Keeping one direction of a positive remainder for a linear rotor in an axial field

(a) A linear rotor has H = L² + V with V = cos θ + 10 cos²θ, in units of its rotational constant. E₀ is its lowest energy with L_z = 1. Compare V with a solvable potential, then improve that bound by the Cauchy–Schwarz inequality.
(b) As in (a), with V = 4 cos θ + 10 cos²θ.
(c) As in (a), with V = 10 cos θ + 10 cos²θ.

Bounds are rounded outwards (lower ones down, upper ones up). Percentages come from the rounded numbers as printed.

(a) Writing ψ = f(θ) sin θ e^(iϕ) turns H into −∇² + V on f, where ∇²f = f″ + 3f′ cot θ, with weight sin³θ, and V gains the constant 2. With c = cos θ ∈ [−1, 1] and the constant 2 included, V = 10c² + c + 2.

Without V, H₀ has the levels n(n + 3), with φ = 1 at energy e₀ = 0 and a gap Δ = 4 above it. The remainder P = V − 15/8 is nonnegative,
  V − 15/8 = 10c² + c + 1/8 = 10(c + 1/20)² + 1/10 ≥ 0
and dropping it gives E₀ ≥ 15/8.

Keep instead P ≥ |Pφ⟩⟨Pφ|/⟨P⟩ and H₀ ≥ e₀ + Δ(1 − |φ⟩⟨φ|). Their sum exceeds e₀ by at least the lower eigenvalue δ of a 2 × 2 matrix on the span of φ and Pφ, with trace Δ + ⟨P²⟩/⟨P⟩ and determinant Δ⟨P⟩. Averaging over the normalized measure, ⟨cⁿ⁺²⟩/⟨cⁿ⟩ = (n + 1)/(n + 5) and odd moments vanish, so ⟨c²⟩ = 1/5 and ⟨c⁴⟩ = 3/35. Then
  ⟨P⟩ = ⟨10c² + c + 1/8⟩ = 2 + 1/8 = 17/8
  ⟨P²⟩ = ⟨100c⁴ + 20c³ + 7c²/2 + c/4 + 1/64⟩ = 60/7 + 7/10 + 1/64 = 20803/2240
  trace = 4 + (20803/2240)/(17/8) = 39843/4760 and determinant = 17/2
so E₀ ≥ 15/8 + δ = 15/8 + 39843/9520 − √((39843/9520)² − 17/2) > 3.05. From above, φ itself gives E₀ ≤ 15/8 + 17/8 = 4.

Take f = 1 − c²/2, so that f′ = c sin θ. With ⟨c⁶⟩ = 1/21 as well,
  norm = ⟨c⁴/4 − c² + 1⟩ = 3/140 − 1/5 + 1 = 23/28
  kinetic = ⟨−c⁴ + c²⟩ = −3/35 + 1/5 = 4/35
  potential = ⟨5c⁶/2 + c⁵/4 − 19c⁴/2 − c³ + 8c² + c + 2⟩ = 5/42 − 57/70 + 8/5 + 2 = 61/21
and E₀ ≤ (4/35 + 61/21)/(23/28) = 1268/345 < 3.68.

So 3.05 ≤ E₀ ≤ 3.68, a gap of 17% of the height above the bottom of the well (3.65). Numerically (uncertified) E₀ ≈ 3.622. On the same scale the lower bounds 1.87 and 3.05 miss it by 48% and 16%, and the upper bounds 4.00 and 3.68 by 10% and 1.6%. The projection recovers 67% of what dropping P lost.

(b) With c = cos θ ∈ [−1, 1] and the constant 2 included, V = 10c² + 4c + 2.

Without V, H₀ has the levels n(n + 3), with φ = 1 at energy e₀ = 0 and a gap Δ = 4 above it. The remainder P = V − 8/5 is nonnegative,
  V − 8/5 = 10c² + 4c + 2/5 = 10(c + 1/5)² ≥ 0
and dropping it gives E₀ ≥ 8/5.

Averaging over the normalized measure, ⟨cⁿ⁺²⟩/⟨cⁿ⟩ = (n + 1)/(n + 5) and odd moments vanish, so ⟨c²⟩ = 1/5 and ⟨c⁴⟩ = 3/35. Then
  ⟨P⟩ = ⟨10c² + 4c + 2/5⟩ = 2 + 2/5 = 12/5
  ⟨P²⟩ = ⟨100c⁴ + 80c³ + 24c² + 16c/5 + 4/25⟩ = 60/7 + 24/5 + 4/25 = 2368/175
  trace = 4 + (2368/175)/(12/5) = 1012/105 and determinant = 48/5
so E₀ ≥ 8/5 + δ = 8/5 + 506/105 − √((506/105)² − 48/5) > 2.728. From above, φ itself gives E₀ ≤ 8/5 + 12/5 = 4.

Take f = 1 − c/2 − c²/2, so that f′ = (c + 1/2) sin θ. With ⟨c⁶⟩ = 1/21 as well,
  norm = ⟨c⁴/4 + c³/2 − 3c²/4 − c + 1⟩ = 3/140 − 3/20 + 1 = 61/70
  kinetic = ⟨−c⁴ − c³ + 3c²/4 + c + 1/4⟩ = −3/35 + 3/20 + 1/4 = 11/35
  potential = ⟨5c⁶/2 + 6c⁵ − 5c⁴ − 12c³ + 9c²/2 + 2c + 2⟩ = 5/42 − 3/7 + 9/10 + 2 = 272/105
and E₀ ≤ (11/35 + 272/105)/(61/70) = 10/3 < 3.334.

So 2.728 ≤ E₀ ≤ 3.334, a gap of 16% of the height above the bottom of the well (3.70). Numerically (uncertified) E₀ ≈ 3.2997. On the same scale the lower bounds 1.600 and 2.728 miss it by 46% and 15%, and the upper bounds 4.000 and 3.334 by 19% and 0.93%. The projection recovers 66% of what dropping P lost.

(c) With c = cos θ ∈ [−1, 1] and the constant 2 included, V = 10c² + 10c + 2.

Without V, H₀ has the levels n(n + 3), with φ = 1 at energy e₀ = 0 and a gap Δ = 4 above it. The remainder P = V + 1/2 is nonnegative,
  V + 1/2 = 10c² + 10c + 5/2 = 10(c + 1/2)² ≥ 0
and dropping it gives E₀ ≥ −1/2.

Averaging over the normalized measure, ⟨cⁿ⁺²⟩/⟨cⁿ⟩ = (n + 1)/(n + 5) and odd moments vanish, so ⟨c²⟩ = 1/5 and ⟨c⁴⟩ = 3/35. Then
  ⟨P⟩ = ⟨10c² + 10c + 5/2⟩ = 2 + 5/2 = 9/2
  ⟨P²⟩ = ⟨100c⁴ + 200c³ + 150c² + 50c + 25/4⟩ = 60/7 + 30 + 25/4 = 1255/28
  trace = 4 + (1255/28)/(9/2) = 1759/126 and determinant = 18
so E₀ ≥ −1/2 + δ = −1/2 + 1759/252 − √((1759/252)² − 18) > 0.93. From above, φ itself gives E₀ ≤ −1/2 + 9/2 = 4.

Take f = 1 − c, so that f′ = sin θ. With the same moments,
  norm = ⟨c² − 2c + 1⟩ = 1/5 + 1 = 6/5
  kinetic = ⟨−c² + 1⟩ = −1/5 + 1 = 4/5
  potential = ⟨10c⁴ − 10c³ − 8c² + 6c + 2⟩ = 6/7 − 8/5 + 2 = 44/35
and E₀ ≤ (4/5 + 44/35)/(6/5) = 12/7 < 1.72.

So 0.93 ≤ E₀ ≤ 1.72, a gap of 19% of the height above the bottom of the well (4.12). Numerically (uncertified) E₀ ≈ 1.623. On the same scale the lower bounds −0.50 and 0.93 miss it by 52% and 17%, and the upper bounds 4.00 and 1.72 by 58% and 2.4%. The projection recovers 67% of what dropping P lost. Temple's inequality can't use this φ and this gap, because ⟨P⟩ ≥ Δ.